Free energy of the four-state Potts antiferromagnet on the checkerboard lattice

The infinite checkerboard lattice has sites A and B in each cell (x,y). The bonds are A–A(1,0), A–B, A–B(1,0), A–B(0,−1), A–B(1,−1), B–B(0,1) and their translates, where a bare letter means cell 0. Each site has one of the colours a, b, c, d, and δᵢⱼ is 1 for equal colours and 0 otherwise. The Boltzmann weight has a factor (3/5)^δᵢⱼ for each bond. Z sums these weights on a box of N sites with free boundaries. Bound p = lim (ln Z)/N, which is −βf per site.

Bounds are rounded outwards (lower ones down, upper ones up). Gaps and percentages come from the printed numbers, unless stated otherwise.

The best product state found is uniform. By Gibbs–Bogoliubov, p is at least any state's entropy plus its mean log weight, here ln 4 + (3/4) ln(3/5), so p ≥ 1.0031.

Order the sites by y, then x, then letter, and write the weight as a product of one factor W per site, which depends on that site and on a few earlier ones, its shield. Summing over the last site turns its W into a number R(shield), and so on backwards, so each site multiplies Z by between min R and max R. Moving a positive factor from some sites in one W to their translates in another leaves p unchanged, and can make R more even. Each site is numbered 0, and its shield 1, 2, … is the first k of its list.
A: A(−1,0), B(1,−1), B(0,−1), B(2,−1), B(−1,0), B(3,−1), B(−2,0), B(4,−1)
B: A, A(−1,0), B(0,−1), B(−1,0), B(−2,0), B(1,−1), B(2,−1), B(−3,0)
Shield states are listed up to permuting the colours.

With nothing moved, only the sites that interact with site 0 matter.
A: W = (3/5)^(δ₀₁ + δ₀₂ + δ₀₃), so R(aaa) = 27/125 + 3 = 402/125, R(aab) = R(aba) = R(abb) = 9/25 + 3/5 + 2 = 74/25, R(abc) = 3×3/5 + 1 = 14/5.
B: W = (3/5)^(δ₀₁ + δ₀₂ + δ₀₃), so R(aaa) = 27/125 + 3 = 402/125, R(aab) = R(aba) = R(abb) = 9/25 + 3/5 + 2 = 74/25, R(abc) = 3×3/5 + 1 = 14/5.
Hence 14/5 × 14/5 ≤ e^(2p) ≤ 402/125 × 402/125, and 1.029 ≤ p ≤ 1.169.

At k = 3, move factors from 1,3 of A to 0,2 of A; 1,2 of B to 0,1 of A; 1,3 of B to 0,3 of A and 2,3 of B to 0,2 of A.
A: W = (3/5)^(δ₀₁ + δ₀₂ + δ₀₃) · (15/14)^(δ₀₂ − δ₁₃) · (22/21)^(δ₀₁ + δ₀₂ + δ₀₃), so R(aaa) = 0.2483 + 3×0.9333 ≈ 3.048, R(aab) = R(abb) = 0.423 + 0.629 + 2 = 3.052, R(aba) = 0.369 + 0.629 + 2×0.933 = 2.864, R(abc) = 2×0.629 + 0.673 + 1 = 2.931.
B: W = (3/5)^(δ₀₁ + δ₀₂ + δ₀₃) · (21/22)^(δ₁₂ + δ₁₃ + δ₂₃), so R(aaa) = 0.1879 + 3×0.8697 = 2.797, R(aab) = R(aba) = R(abb) = 0.3436 + 0.5727 + 2×0.9545 ≈ 2.825, R(abc) = 3×0.600 + 1 = 2.800.
Hence, rounding outwards, 2.864 × 2.797 ≤ e^(2p) ≤ 3.052 × 2.826, and 1.040 ≤ p ≤ 1.078.

At k = 4, move factors from 1,2 of A to 0,4 of A; 1,3 of A to 0,2 of A; 2,3 of A to 0,4 of B; 1,2 of B to 0,1 of A; 1,3 of B to 0,3 of A and 2,3 of B to 0,2 of A.
A: W = (3/5)^(δ₀₁ + δ₀₂ + δ₀₃) · (29/28)^(δ₀₄ − δ₁₂ − δ₂₃) · (53/51)^(δ₀₂ − δ₁₃) · (23/22)^(δ₀₁ + δ₀₂ + δ₀₃), so R(aaaa) = 2.929, R(aaab) = 2.953, R(aaba) = R(abbb) = 2.946, R(aabb) = R(abba) = 2.953, R(aabc) = R(abbc) = 0.3948 + 0.6056 + 1 + 0.9655 ≈ 2.966, R(abaa) = 2.944, R(abab) = 2.953, R(abac) = 2.965, R(abca) = R(abcc) = 0.650 + 0.652 + 0.627 + 1 = 2.929, R(abcb) = 2.930, R(abcd) = 2.942.
B: W = (3/5)^(δ₀₁ + δ₀₂ + δ₀₃) · (29/28)^δ₀₄ · (22/23)^(δ₁₂ + δ₁₃ + δ₂₃), so R(aaaa) = 0.196 + 3×0.875 = 2.821, R(aaab) = 2.846, R(aaba) = R(abaa) = R(abbb) = 2.844, R(aabb) = R(abab) = R(abba) = 2.852, R(aabc) = R(abac) = R(abbc) = 0.3443 + 0.5739 + 0.9907 + 0.9565 ≈ 2.865, R(abca) = R(abcb) = R(abcc) = 2.821, R(abcd) = 2.836.
Hence, rounding outwards, 2.928 × 2.821 ≤ e^(2p) ≤ 2.966 × 2.866, and 1.055 ≤ p ≤ 1.071.

Next, arbitrary moved factors are optimized for each side separately, the lower one by a local search. The upper bound is then the Markov entropy decomposition, which replaces the entropy per site by that of a site given its shield. Gaps are relative to Δ = p − 1.0032, the gain over uniformly random states, which is 0.0592 at the midpoint of the best bounds.
k | shield states | p ≥ | p ≤ | gap/Δ | time
3 | 10 | 1.052 | 1.075 | 39% | 0.07 s
4 | 30 | 1.0596 | 1.0645 | 8.3% | 0.08 s
5 | 102 | 1.0596 | 1.0637 | 6.9% | 0.1 s
6 | 374 | 1.06216 | 1.06281 | 1.1% | 0.2 s
7 | 1,430 | 1.06229 | 1.06258 | 0.49% | 1 s
8 | 5,590 | 1.062374 | 1.062456 | 0.14% | 6 s

Adding B(3,−1) for A and B(1,−1) for B at k = 6 divides the gap by 6.3, while adding B(−1,0) for A and B(−2,0) for B at k = 5 removes 16% of it. The Bethe approximation, 1.0702, lies 13% of Δ above the best upper bound. At k = 6, the upper bound is 1.169 with nothing moved, no better with one-site factors, 1.06402 with pairs, 1.06287 with triples and 1.06281 with four-site factors, as with all factors. Leaving one site that doesn't interact with site 0 out of a k = 6 shield raises the unrounded upper bound by these shares of Δ: for A, B(2,−1) 20%, B(−1,0) 0.67%, B(3,−1) 0.64%; for B, B(−1,0) 11%, B(−2,0) 0.51%, B(1,−1) 0.75%.

The local distribution that attains the k = 8 upper bound has, uncertified, ⟨δᵢⱼ⟩ = 0.180, against 0.250 in the product state. With the weight (3/5)^(δᵢⱼ) changed to w^(δᵢⱼ), w = 10/17 gives p ≤ 1.051848 and w = 153/250 gives p ≤ 1.073186. As p is convex in ln w, with slope 3⟨δᵢⱼ⟩, chords to p ≥ 1.062374 prove 0.1771 ≤ ⟨δᵢⱼ⟩ ≤ 0.1820, averaged over bonds. For the entropy s = p − 3⟨δᵢⱼ⟩ ln(3/5) that means 1.3337 ≤ s ≤ 1.3414, out of ln 4 = 1.386.